A wire network of four cells at flux 1/4 per square

· · 1 · · · ·
2 1 1 1 1 1 3
· 1 · 4 4 · ·

Equal digits mark the unit squares of one cell, and thin wires follow the cells' outlines. With f = 1/4 flux quanta per square, bound the lowest eigenvalue λ of (−i d/ds − a)², where a is the vector potential along a wire and junctions are Kirchhoff. In a superconductor, λ sets the Little–Parks shift of Tc.

Bounds are rounded outwards (lower ones down, upper ones up). Percentages come from the printed bounds.

From the picture's lower left corner, the junctions are at A(1, 2), B(6, 2), C(1, 1), D(3, 1), E(5, 1), F(6, 1). A ring of length P whose flux is δ from an integer costs at least (2πδ/P)². Share out each wire's kinetic energy among rings:

cells enclosed | wires | P | flux | level | share | share×level ≥
1 | AB AC BF CD DE EF | 16 | 7/4 | π²/1024 | 1/6 | 0.0016
2 | AC AC′ | 4 | 1/4 | π²/64 | 1/6 | 0.0257
3 | BF BF′ | 4 | 1/4 | π²/64 | 1/6 | 0.0257
4 | DE DE′ | 6 | 1/2 | π²/36 | 1/6 | 0.0456
1, 2, 4 | AB AC′ BF CD DE′ EF | 20 | 5/2 | π²/400 | 2/3 | 0.0164
1, 3, 4 | AB AC BF′ CD DE′ EF | 20 | 5/2 | π²/400 | 1/6 | 0.0041

No wire's shares may exceed 1 in all, and each wire collects share×level from every ring through it. The phase θ is for later.

wire | cells beside it | ℓ | θ = 2πf∫x dy | share used | cost per probability
AB | 1 | 7 | −π/2 | 1 | 0.0016 + 0.0164 + 0.0041 = 0.0221
AC | 1, 2 | 1 | −π/2 | 1/2 | 0.0016 + 0.0257 + 0.0041 = 0.0314
AC′ | 2 | 3 | 0 | 5/6 | 0.0257 + 0.0164 = 0.0421
BF | 1, 3 | 1 | −3π | 1 | 0.0016 + 0.0257 + 0.0164 = 0.0437
BF′ | 3 | 3 | −7π/2 | 1/3 | 0.0257 + 0.0041 = 0.0298
CD | 1 | 4 | π/2 | 1 | 0.0016 + 0.0164 + 0.0041 = 0.0221
DE | 1, 4 | 2 | 0 | 1/3 | 0.0016 + 0.0456 = 0.0472
DE′ | 4 | 4 | π | 1 | 0.0456 + 0.0164 + 0.0041 = 0.0661
EF | 1 | 1 | 0 | 1 | 0.0016 + 0.0164 + 0.0041 = 0.0221

The cheapest wire bounds the whole, so λ ≥ 0.0221, set by AB, CD and EF. From above, London's trial state has constant modulus. If its phase winds (2, 0, 0, 0) times around the cells, its loop currents 2πj obey Kirchhoff's equations, with lengths as resistances and winding − flux as the source:

16j₁ − j₂ − j₃ − 2j₄ = 2 − 7/4
−j₁ + 4j₂ = −1/4
−j₁ + 4j₃ = −1/4
−2j₁ + 6j₄ = −1/2

Thus j = (−2, −45, −45, −60)/712, and Σj×(right side) = 13/178. Times 4π², over the total length 26, this gives λ ≤ 0.1109. The windings (2, 0, 0, 1) give the next-lowest value, 0.1195.

Solving on each wire gives an exact count. The levels below k² number Σ⌊kℓ/π⌋ plus the negative pivots of the Hermitian matrix with diagonal Σ cot kℓ and off-diagonals −Σexp(iθ)/sin kℓ.

Here every kℓ is below π, so only the pivots count.

k | pivots, A to F | count
0.2657 | 4.35, 4.10, 1.20, 1.72, 5.53, 0.0068 | 0
0.2658 | 4.35, 4.10, 1.20, 1.72, 5.53, −0.0057 | 1

The count gives 0.070596 ≤ λ ≤ 0.070650. The rings reach 31% of that upper bound, and London's exceeds it by 57%.

The three methods at this and other fields:

flux f | rings' bound, best shares | λ | London's bound | windings
1/12 | 0.0120 | 0.0223 to 0.0224 | 0.0228 | (1, 0, 0, 0)
1/6 | 0.0286 | 0.0489 to 0.0490 | 0.0626 | (1, 0, 0, 0)
1/4 | 0.0234 | 0.070596 to 0.070650 | 0.111 | (2, 0, 0, 0)
1/3 | 0.0163 | 0.0944 to 0.0945 | 0.128 | (2, 0, 0, 1)
5/12 | 0.0139 | 0.0777 to 0.0778 | 0.140 | (3, 0, 0, 1)
1/2 | 0.0168 | 0.0711 to 0.0712 | 0.197 | (4, 0, 0, 1)